Bound states of a waveguide link with two leads

← A · · B · · ·
· C · · D E F G
H I J K L · M N
O P Q R · · · ·
· · · ↓ · · · ·

The lettered columns are 1, 1, 2, 3, 3, 1, 3 and 3 wide, and the rows, from the top, 1, 1, 1 and 1 high. Each arrow continues its row or column to infinity. With hard walls, bound the eigenvalues λₙ of −∇² below the continuum.

Bounds are rounded outwards (lower ones down, upper ones up).

The leads are 1 and 3 wide, so the continuum's edge is π²/9 = 1.096623. Cutting off the leads and separating these pieces, with Neumann conditions on all sides that aren't entirely wall, can only lower any level that lies below the edge:

piece | size | hard on | levels/π²
AC | 1×2 | right, top | too high: (1/2)² + (1/4)² = 5/16
BDL | 3×3 | bottom, top | too high: 0 + (1/3)² = 1/9
E | 1×1 | bottom, top | too high: 0 + 1 = 1
FGMN | 6×2 | right, bottom, top | too high: (1/12)² + (1/2)² = 37/144
HIOP | 2×2 | left, bottom | too high: (1/4)² + (1/4)² = 1/8
JQ | 2×2 | bottom, top | too high: 0 + (1/2)² = 1/4
KR | 3×2 | top | 0 + (1/4)² = 1/16; too high: (1/3)² + (1/4)² = 25/144

With one value below 1/9, at most one level lies there. Hard walls around BDL give 2/9, too high to show binding.

Hersch's method gives each shared border its own number p, and adds p∫ψ² over that border to the energy on one side and −p∫ψ² on the other, which changes nothing in total. Each rectangle then separates into intervals with these Robin coefficients at their ends (∞ at walls, 0 at leads), and the lettered part's energy is at least the lowest rectangle's level. The table gives each interval's two coefficients and its ground state, with rounded constants and coordinates measured within the rectangle, and adds up the exact levels, each rounded down.

cell | x ends: ground state | y ends: ground state | level ≥
A | (0, ∞): cos(πx/2) | (−1.3, ∞): sinh(0.978(1−y)) | 2.467 − 0.956 = 1.511
B | (∞, ∞): sin(πx/3) | (−0.9, ∞): sin(0.542(1−y)) | 1.096 + 0.294 = 1.390
C | (∞, ∞): sin(πx) | (−2.9, 1.3): cosh(2.91(1−y) + 0.48) | 9.869 − 8.449 = 1.420
D | (∞, 2.9): sin(0.942x) | (−0.2, 0.9): cos(0.648y + 0.30) | 0.888 + 0.419 = 1.307
E | (−2.9, 1.6): cosh(2.91(1−x) + 0.62) | (∞, ∞): sin(πy) | −8.440 + 9.869 = 1.429
F | (−1.6, −0.8): cosh(1.60(3−x) − 0.55) | (0.8, ∞): sin(1.96(1−y)) | −2.563 + 3.836 = 1.273
G | (0.8, ∞): sin(0.788(3−x)) | (−0.7, ∞): sin(0.921(1−y)) | 0.620 + 0.847 = 1.467
H | (∞, −1.4): sinh(1.14x) | (0.2, ∞): sin(1.69(1−y)) | −1.301 + 2.851 = 1.550
I | (1.4, −0.9): sinh(0.809x + 0.66) | (0.5, 2.9): sin(1.44(1−y) + 0.46) | −0.656 + 2.081 = 1.425
J | (0.9, −0.6): sinh(0.574x + 0.75) | (−0.4, ∞): sin(1.26(1−y)) | −0.330 + 1.598 = 1.268
K | (0.6, 1.2): sin(0.621(3−x) + 0.48) | (−0.6, ∞): sin(1.05(1−y)) | 0.385 + 1.108 = 1.493
L | (−1.2, ∞): sinh(1.20(3−x)) | (∞, 0.2): sin(1.69y) | −1.436 + 2.851 = 1.415
M | (∞, 1.5): sin(0.872x) | (∞, −0.8): sin(0.759y) | 0.759 + 0.576 = 1.335
N | (−1.5, ∞): sinh(1.50(3−x)) | (∞, 0.7): sin(1.92y) | −2.249 + 3.687 = 1.438
O | (∞, −1.2): sinh(0.790x) | (∞, −0.2): sin(1.43y) | −0.625 + 2.050 = 1.425
P | (1.2, −0.6): sinh(0.316x + 0.27) | (∞, −0.5): sin(1.17y) | −0.101 + 1.358 = 1.257
Q | (0.6, −1.4): cosh(1.40x + 0.46) | (∞, 0.4): sin(1.79y) | −1.972 + 3.206 = 1.234
R | (1.4, ∞): sin(0.863(3−x)) | (0, 0.6): cos(0.705y) | 0.744 + 0.497 = 1.241

The lowest is 1.234, which clears the edge.

Cut each lead off. A hard wall at the cut raises the levels. A Robin wall with the coefficient κ = √(t − ε), where t is that lead's threshold, can only lower any level that lies below the energy ε. With ε at the edge, finite elements (Lehmann–Goerisch from below, Ritz from above) bracket the count:

lead kept, in widths | Robin levels ≥ | hard levels ≤ | count | time
0 | 1.397 | 2.090 | 0 | 0.3 s
1/2 | 1.224 | 1.683 | 0 | 0.3 s
3/2 | 1.140 | 1.281 | 0 | 0.3 s

So no level lies below the edge.